Moment hierarchy for a compass-type model on the frustrated bilayer honeycomb lattice, K = (−1, −1, −1)

Spins 1/2 with Pauli matrices σ = (X, Y, Z) sit on the infinite frustrated bilayer honeycomb lattice. Its 2D cell has four sites (A1 to A4), and A3(−1,0) is A3 shifted by (−1,0) cells. Each cell's 14 bonds form three symmetry classes:
class 1, K₁ = −1: x-bonds A1–A3, A1–A3(−1,0), A1–A3(0,−1), A2–A4, A2–A4(1,0), A2–A4(0,1) (in a layer, making separate nets)
class 2, K₂ = −1: y-bonds A1–A4, A2–A3 (rungs, making dimers)
class 3, K₃ = −1: x-bonds A1–A2, A1–A2(−1,0), A1–A2(0,−1), A3–A4, A3–A4(1,0), A3–A4(0,1) (diagonals between the layers, making separate nets)
H = Σ K σᵞᵢσᵞⱼ counts each bond once. Here γ is the bond's own axis. Bound the ground-state energy per site, e.

Bounds and proved ranges are rounded outwards (lower ends down, upper ends up). Gaps and percentages come from the printed numbers.

Let k₁, k₂, k₃ be the means of ⟨σᵞσᵞ⟩ over each class. Then e = −1.5 k₁ − 0.5 k₂ − 1.5 k₃. Squares give a first bound. Products are symmetrized, so that anticommuting strings cancel, and a string outside H is bounded by ±1.
Call A1 site 0 and A3, A3(−1,0), A3(0,−1), A4, A2, A2(−1,0), A2(0,−1) sites 1 to 7, with T₁ = X₀X₁+X₀X₂+X₀X₃, T₂ = Y₀Y₄ and T₃ = X₀X₅+X₀X₆+X₀X₇. For V = −6.1 + T₁ + T₂ + T₃,
  0 ≤ V² = 37.21 − 12.2 T₁ − 12.2 T₂ − 12.2 T₃ + T₁² + 2T₁T₂ + 2T₁T₃ + T₂² + 2T₂T₃ + T₃².
On average T₁ = 3k₁, T₂ = k₂, T₃ = 3k₃, T₁² ≤ 9, T₁T₂ = 0, T₁T₃ ≤ 9, T₂² = 1, T₂T₃ = 0 and T₃² ≤ 9, so −36.6 k₁ − 12.2 k₂ − 36.6 k₃ ≥ −74.21.
Multiplying by 0.04098 gives e ≥ −3.04113 + R, with the remainder R = −0.00014 k₁ − 0.00005 k₂ − 0.00014 k₃ (rounded away from zero). Since k₁ ≤ 1, k₂ ≤ 1 and k₃ ≤ 1, R ≥ −0.00033. So e ≥ −3.0415.

Any state bounds e from above. These repeat a unit along the given cell vectors, perhaps with commuting or disjoint gates on top, so that interval arithmetic can evaluate them on the infinite lattice.
optimized unit | repeated by | e ≤
four unentangled spins | (1,0) (0,1) | −3 + 10⁻⁶
four spins with 14 commuting gates exp(−iθSᶻSᶻ), one a bond, in local axes | (1,0) (0,1) | −3.0208
one 16-site cluster | (2,0) (0,2) | −3.0208
one 12-site cluster joined by three 4-site gates | (1,1) (1,−2) | −3.0208

The matrix ⟨P†Q⟩ over any list of operators is positive semidefinite in every state. A ground state averaged over symmetries keeps its energy, so entries can be equated under translations and 24 point operations, and many vanish or coincide by spin symmetries and time reversal. Optimizing over the remaining entries, or moments, is a semidefinite program, whose dual certificate is verified in interval arithmetic. The list is centred on A1, with 1 included, and reach is the sum of an operator's sites' distances from the centre, in bonds. For example, with A1, A3, A4, A2 as sites 0 to 3, the matrix's real part includes
P \ Q | X₀ | X₁ | X₃ | iZ₀Y₂
X₀ | 1 | k₁ | k₃ | k₂
X₁ | k₁ | 1 | ⟨X₁X₃⟩ | 0
X₃ | k₃ | ⟨X₁X₃⟩ | 1 | 0
iZ₀Y₂ | k₂ | 0 | 0 | 1

rung | operators added (how many) | moments | e ≥ | relative gap to −3.0208 | uncertified k₁, k₂, k₃ | seconds
1 | X, Y, Z to reach 1 (24); H's own bond strings to reach 1 (7) | 7 | −3.0414 | 0.68% | 0.99, 0.16, 0.99 | <0.1
2 | X, Y, Z to reach 6 (384); H's own bond strings to reach 8 (175) | 303 | −3.0414 | 0.68% | 0.99, 0.16, 0.99 | 0.5
3 | other Pauli strings on bonds to reach 5 (752) | 419 | −3.0236 | 0.093% | 0.99, 0.09, 0.99 | 0.8
4 | products of spins two steps apart to reach 3 (324) | 711 | −3.0217 | 0.030% | 0.99, 0.09, 0.99 | 2
5 | three-spin products to reach 3 (1620) | 1333 | −3.0209 | 0.0033% | 0.99, 0.08, 0.99 | 4
6 | H's own bond strings to reach 10 (274); other Pauli strings on bonds to reach 9 (2072); products of spins two steps apart to reach 4 (972); three-spin products to reach 6 (6156) | 3754 | −3.0209 | 0.0033% | 0.99, 0.08, 0.99 | 48
Three-spin products live on connected triples.

Starting from rung 5's −3.0209, each group of operators is either dropped or extended by one shell, and the extensions' gains were used to choose rung 6:
operators | e ≥ if dropped | next reach (how many) | moments | e ≥ if extended
X, Y, Z | −3.0209 | 7 (510) | 1521 | −3.0209
H's own bond strings | −3.0209 | 9 (259) | 1556 | −3.0209
other Pauli strings on bonds | −3.0209 | 6 (824) | 1411 | −3.0209
products of spins two steps apart | −3.0209 | 4 (972) | 1638 | −3.0209
three-spin products | −3.0217 | 4 (2592) | 1663 | −3.0209

Rung 5 raises the −3.0415 worked out above to −3.0209, with a separate certificate that isn't printed. So −3.0209 ≤ e ≤ −3.0208. Diagonalizing 16 sites with periods (2,−2) (1,1) gives an uncertified −3.0209. Minimizing and maximizing a mean under rung 5 and e ≤ −3.0208 bounds it too.
symmetry-averaged mean | rung 6, uncertified | best trial state | proved range
k₁ | 0.993 | 0.993 | 0.992 to 0.994
k₂ | 0.084 | 0.083 | 0.078 to 0.089
k₃ | 0.993 | 0.993 | 0.992 to 0.994

At other values of K₃, rung 5 and a state with commuting gates, its repeating unit and angles chosen afresh for each row, give these bounds, beside the rung's uncertified means:
K₃ | e ≥ | e ≤ | relative gap | k₁ | k₂ | k₃
−1.75 | −4.1402 | −4.1401 | 0.0024% | 1.00 | 0.06 | 1.00
−1.5 | −3.7667 | −3.7666 | 0.0027% | 1.00 | 0.07 | 1.00
−1.25 | −3.3936 | −3.3935 | 0.0029% | 0.99 | 0.07 | 0.99
−0.75 | −2.6489 | −2.6488 | 0.0038% | 0.99 | 0.10 | 0.99
−0.5 | −2.2779 | −2.2777 | 0.0088% | 0.99 | 0.11 | 0.99
0 | −1.5421 | −1.5416 | 0.032% | 0.97 | 0.17 | 0.00